A massless particle in a sum of two powers: local-energy bounds for a nonlocal operator

In the continuum in three dimensions (ħ = c = 1), H = |p| + V(r), where |p| = √(−∇²) and V = r² + 4√r. Bound the lowest level E for ℓ = 0, ℓ = 1 and ℓ = 3. Gaps are relative to the kinetic energy.

Bounds are rounded outwards (lower ones down, upper ones up). Gaps come from the printed numbers.

Dividing out r^ℓ turns each sector into the radial problem in D = 3 + 2ℓ dimensions. The kernel of |p| is negative off the diagonal, so Barta's inequality survives: E ≥ inf L, with L = V + (|p|ψ)/ψ, for any positive ψ. Take ψ = z^h Q(z), with z = a²/(a² + r²), h = (D + 1)/2 and a polynomial Q. Since z^h is the Poisson kernel, |p| acts on it by a derivative in a, and further derivatives give |p|z^(h+j) = z^h Tⱼ(z)/a, with T₀ = 2hz − 1 and Tⱼ₊₁ = Tⱼ + [Tⱼ/2 − (1 − z)(hTⱼ + zTⱼ′)]/(h + j). For each number of terms, a is chosen anew and linear programs choose Q, which is rounded to integers, and interval arithmetic proves each infimum. The tables show L at a few radii, the Ritz upper bound from the same functions, and the gap between the two bounds.

For ℓ = 0, D = 3, and the recursion starts with T₀ = −1 + 4z, T₁ = −1/4 − 2z + 6z², T₂ = −1/8 − z/2 − 3z² + 8z³ and T₃ = −5/64 − z/4 − 3z²/4 − 4z³ + 10z⁴.
- a = 0.6 and Q = 1 give L = V + (−5 + 20z)/3 ≥ 4.95, tightest at r ≈ 0 and 0.80. This ψ has ⟨|p|⟩ = 5/2 and ⟨V⟩ ≈ 3.0986.
- a = 0.5 and Q = 28 − 41z + 21z² give L = V + (−163 + 1468z − 2472z² + 1344z³)/(4Q) ≥ 5.37, tightest at r ≈ 0.32 and 0.77.
- a = 0.6 and Q = 1 + 27263z − 92154z² + 142633z³ − 109665z⁴ + 34019z⁵ give L ≥ 5.47, tightest at r ≈ 0, 0.29, 0.57 and 0.90.
- With two or four terms the search removed under 15% of the error, so no bound is listed.
terms | L(0.1) | L(0.3) | L(0.6) | L(1.2) | L(3) | lower | upper | gap | lower bound's time
1 | 6.09 | 5.95 | 5.13 | 5.49 | 14.52 | 4.95 | 5.599 | 29% | 6 ms
3 | 6.21 | 5.38 | 5.43 | 5.87 | 14.77 | 5.37 | 5.567 | 8.8% | 0.3 s
6 | 6.093 | 5.471 | 5.471 | 5.571 | 11.328 | 5.47 | 5.5171 | 2.1% | 0.6 s
With up to eight terms Ritz reaches 5.5169, which leaves a gap of 2.1% of the kinetic energy, itself about 2.23.

For ℓ = 1, D = 5, and the recursion starts with T₀ = −1 + 6z, T₁ = −1/6 − 2z + 8z², T₂ = −1/16 − 3z/8 − 3z² + 10z³ and T₃ = −1/32 − 3z/20 − 3z²/5 − 4z³ + 12z⁴.
- a = 0.8 and Q = 1 give L = V + (−5 + 30z)/4 ≥ 6.25, tightest at r = 0. This ψ has ⟨|p|⟩ = 25/8 and ⟨V⟩ ≈ 3.9604.
- a = 0.8 and Q = 2 + z give L = V + (−65 + 300z + 240z²)/(24Q) ≥ 6.53, tightest at r ≈ 0.96.
- a = 0.6 and Q = 6 − 11z + 6z² give L = V + (−545 + 6690z − 12720z² + 7200z³)/(72Q) ≥ 6.84, tightest at r ≈ 0.37 and 0.98.
- a = 0.8 and Q = 3 + 22z − 44z² + 24z³ give L = V + (−140 − 393z + 8808z² − 16080z³ + 8640z⁴)/(24Q) ≥ 6.932, tightest at r ≈ 0.98.
- a = 0.8 and Q = 1 + 21568z − 61334z² + 81380z³ − 57382z⁴ + 17851z⁵ give L ≥ 6.957, tightest at r ≈ 0, 0.47 and 0.92.
terms | L(0.15) | L(0.4) | L(0.8) | L(2) | L(4) | lower | upper | gap | lower bound's time
1 | 7.57 | 7.44 | 6.72 | 9.44 | 23.04 | 6.25 | 7.086 | 28% | 5 ms
2 | 7.88 | 7.58 | 6.63 | 9.29 | 22.91 | 6.53 | 7.082 | 19% | 0.2 s
3 | 8.60 | 6.87 | 6.93 | 9.45 | 23.03 | 6.84 | 7.059 | 7.3% | 0.3 s
4 | 7.857 | 6.997 | 6.964 | 9.136 | 22.42 | 6.932 | 7.0221 | 3.0% | 0.3 s
6 | 7.764 | 6.979 | 6.968 | 8.850 | 20.39 | 6.957 | 7.0206 | 2.1% | 0.4 s
With up to eight terms Ritz reaches 7.0199, which leaves a gap of 2.1% of the kinetic energy, itself about 2.98.

For ℓ = 3, D = 9, and the recursion starts with T₀ = −1 + 10z, T₁ = −1/10 − 2z + 12z², T₂ = −1/40 − z/4 − 3z² + 14z³ and T₃ = −1/112 − z/14 − 3z²/7 − 4z³ + 16z⁴.
- a = 1 and Q = 1 give L = V + (−1 + 10z) ≥ 8.91, tightest at r ≈ 1.2. This ψ has ⟨|p|⟩ = 9/2 and ⟨V⟩ ≈ 4.837001.
- a = 0.8 and Q = 15 − 35z + 23z² give L = V + (−483 + 8570z − 19560z² + 12880z³)/(32Q) ≥ 9.12, tightest at r ≈ 0.62 and 1.2.
- a = 1 and Q = 1 + 18641z − 38153z² + 21744z³ give L = V + (−309517 − 8200330z + 92073000z² − 173913040z³ + 97413120z⁴)/(280Q) ≥ 9.186, tightest at r ≈ 0.66 and 1.2.
- a = 1.2 and Q = 3 − 65z + 490z² − 888z³ + 604z⁴ − 118z⁵ give L ≥ 9.224, tightest at r ≈ 0.77 and 1.3.
- With two terms the search removed under 15% of the error, so no bound is listed.
terms | L(0.2) | L(0.6) | L(1.2) | L(2.5) | L(6) | lower | upper | gap | lower bound's time
1 | 10.44 | 9.81 | 8.92 | 12.95 | 45.07 | 8.91 | 9.338 | 10% | 8 ms
3 | 14.61 | 9.13 | 9.12 | 12.98 | 45.06 | 9.12 | 9.289 | 4.0% | 0.3 s
4 | 11.914 | 9.213 | 9.186 | 12.368 | 42.30 | 9.186 | 9.2612 | 1.8% | 0.4 s
6 | 10.445 | 9.320 | 9.230 | 10.409 | 44.38 | 9.224 | 9.2590 | 0.84% | 0.6 s
With up to eight terms Ritz reaches 9.2590, which leaves a gap of 0.84% of the kinetic energy, itself about 4.18.

The step from ℓ = 0 to ℓ = 1 is between 1.44 and 1.55.